A moment hierarchy for spins 2 on a ring of 11

All 11 sites have spin s = 2. H = Σ J Sᵢ·Sⱼ over 11 bonds:
J = 1 on 1–2, 1–11, 2–3, 3–4, 4–5, 5–6, 6–7, 7–8, 8–9, 9–10, 10–11
It has 4.9×10⁷ states and 22 site symmetries. Enclose its ground-state energy E₀.

Bounds are rounded outwards (lower ones down, upper ones up), and μ is rounded up. Gaps and percentages come from the printed bounds.

Luttinger–Tisza. The matrix J has det(x − J) = (x − 2)(x⁵ + x⁴ − 4x³ − 3x² + 3x + 1)². Its lowest eigenvalue is about −1.9190 (2-fold), so J + μ ⪰ 0 for μ = 1.919. Then H + ½Σ μSᵢ² is a sum of squares, and E₀ ≥ −½Σ μ s(s+1) = −½(11×1.919×6) ≥ −63.327. With s² instead, unentangled states have ⟨H⟩ ≥ −42.218.

Or split H into solvable pieces and their symmetry images, and add up the minima. S(A) sums the spins on the sites A:
  0.5 S₁·S(2,11) ≥ −0.5×2×(4 + 1) = −5 [11 images]
Pairs in several pieces get their full J: 2×0.5 = 1 on 1–2 (and pairs equivalent by symmetry). So E₀ ≥ −11×5 = −55. Luttinger–Tisza's optimum would make 0.5 S₁·S(2,11) ≈ −5.76, below its minimum.

From above, couple spins of sizes a and b to c (a ⊗ b → c), step by step. In a coupled state Sᵢ acts as gᵢS(A) (projection theorem), with g = 1 at first. Joining A to B adds the energy K times the product S(A)·S(B), where K = Σ J gᵢgⱼ over the bonds between them:
  Align S(3,5) to 4: g = 1/2.
  Align S(6,8) to 4: g = 1/2.
  Align S(9,11) to 4: g = 1/2.
  S(9,11) with S₁₀, 4 ⊗ 2 → 2: product (6 − 20 − 6)/2 = −10, K = 2×1×(1/2) = 1, energy −10; g scales by (20 − 10)/6 = 5/3 and −2/3.
  S₂ with S(9,10,11), 2 ⊗ 2 → 4: product (20 − 6 − 6)/2 = 4, K = 0, energy 0; g scales by 1/2 and 1/2.
  S(3,5) with S₄, 4 ⊗ 2 → 2: product (6 − 20 − 6)/2 = −10, K = 2×1×(1/2) = 1, energy −10; g scales by (20 − 10)/6 = 5/3 and −2/3.
  S₁ with S(2,9,10,11), 2 ⊗ 4 → 2: product (6 − 6 − 20)/2 = −10, K = 1×(1/2) + 1×(5/12) = 11/12, energy −55/6; g scales by (6 − 10)/6 = −2/3 and 5/3.
  S(1,2,9,10,11) with S(3,4,5), 2 ⊗ 2 → 2: product (6 − 6 − 6)/2 = −3, K = 1×(5/6)×(5/6) = 25/36, energy −25/12; g scales by 1/2 and 1/2.
  S(1…5,9,10,11) with S(6,8), 2 ⊗ 4 → 2: product (6 − 6 − 20)/2 = −10, K = 1×(5/12)×(1/2) + 1×(25/72)×(1/2) = 55/144, energy −275/72; g scales by (6 − 10)/6 = −2/3 and 5/3.
  S(1…6,8,9,10,11) with S₇, 2 ⊗ 2 → 0: product (0 − 6 − 6)/2 = −6, K = 2×1×(5/6) = 5/3, energy −10.
So E₀ ≤ −3×10 − 55/6 − 25/12 − 275/72 = −3245/72, with S = 0.

Matrix-product states of spin 0 keeping 10, 30 and 100 multiplets (1 s) certify E₀ ≤ −51.453, −51.499 and −51.500. From below, minimize ⟨H⟩ over moments that obey ⟨O†O⟩ ≥ 0 for O in a growing span of operators, and two commutator conditions that any ground state meets. Quadratics are Sᵢ·Sⱼ, Sᵢ×Sⱼ and the symmetric traceless tensors SᵢᵃSⱼᵇ (also with i = j). Gaps are relative to the best trial energy, −51.500:
  the identity and the 11 spins, which is Luttinger–Tisza with the best μ (5 moments, <0.1 s): E₀ ≥ −63.327, gap 23%
  + quadratics on the 11 bonds (28 moments, <0.1 s): E₀ ≥ −52.526, gap 2.0%
  + quadratics on 22 pairs within distance 2 (55 moments, <0.1 s): E₀ ≥ −52.371, gap 1.7%
  + quadratics on all 55 pairs (95 moments, 0.1 s): E₀ ≥ −51.859, gap 0.70%
  + ⟨[H, Sᵢ·Sⱼ×Sₖ]⟩ = 0 (95 moments, 0.1 s): E₀ ≥ −51.850, gap 0.68%
  + ⟨[O†, [H, O]]⟩ ≥ 0 (95 moments, 0.3 s): E₀ ≥ −51.803, gap 0.59%
  + Sᵢ(Sⱼ·Sₖ) and Sᵢ·Sⱼ×Sₖ on connected sites (175 moments, 0.4 s): E₀ ≥ −51.611, gap 0.22%
So −4.6920 ≤ E₀/11 ≤ −4.6818. Entanglement gains at least −42.218 + 51.5 = 9.282, and the enclosure's width, 0.111, is 1.2% of that.

The quadratics gain 11.468 in reaching −51.859. That bound falls to −52.552 (6% of the gain lost) without Sᵢ·Sⱼ, falls to −59.787 (69% of the gain lost) without Sᵢ×Sⱼ and falls to −51.865 (under 1% of the gain lost) without the tensors.

Uncertified mean ⟨Sᵢ·Sⱼ⟩ in the last relaxation (trial state in brackets):
  distance 1: −4.69 (−4.68) on 11 pairs like 1–2
  distance 2: 3.07 (3.05) on 11 pairs like 1–3
  distance 3: −2.23 (−2.21) on 11 pairs like 1–4
  distance 4: 1.31 (1.29) on 11 pairs like 1–5
  distance 5: −0.45 (−0.44) on 11 pairs like 1–6
The pieces' gap of 6.8% arises as the trial state's unrounded correlations give 0.5 S₁·S(2,11) ≈ −4.68 against −5.

With ⟨H⟩ at most the trial energy, quadratics and commutators certify that in any ground state ⟨Sᵢ·Sⱼ⟩, averaged over the 11 pairs like 1–3, is in [2.95, 3.17], out of [−6, 4]. Likewise S(S+1) ≤ 1.9, so the total spin is 0.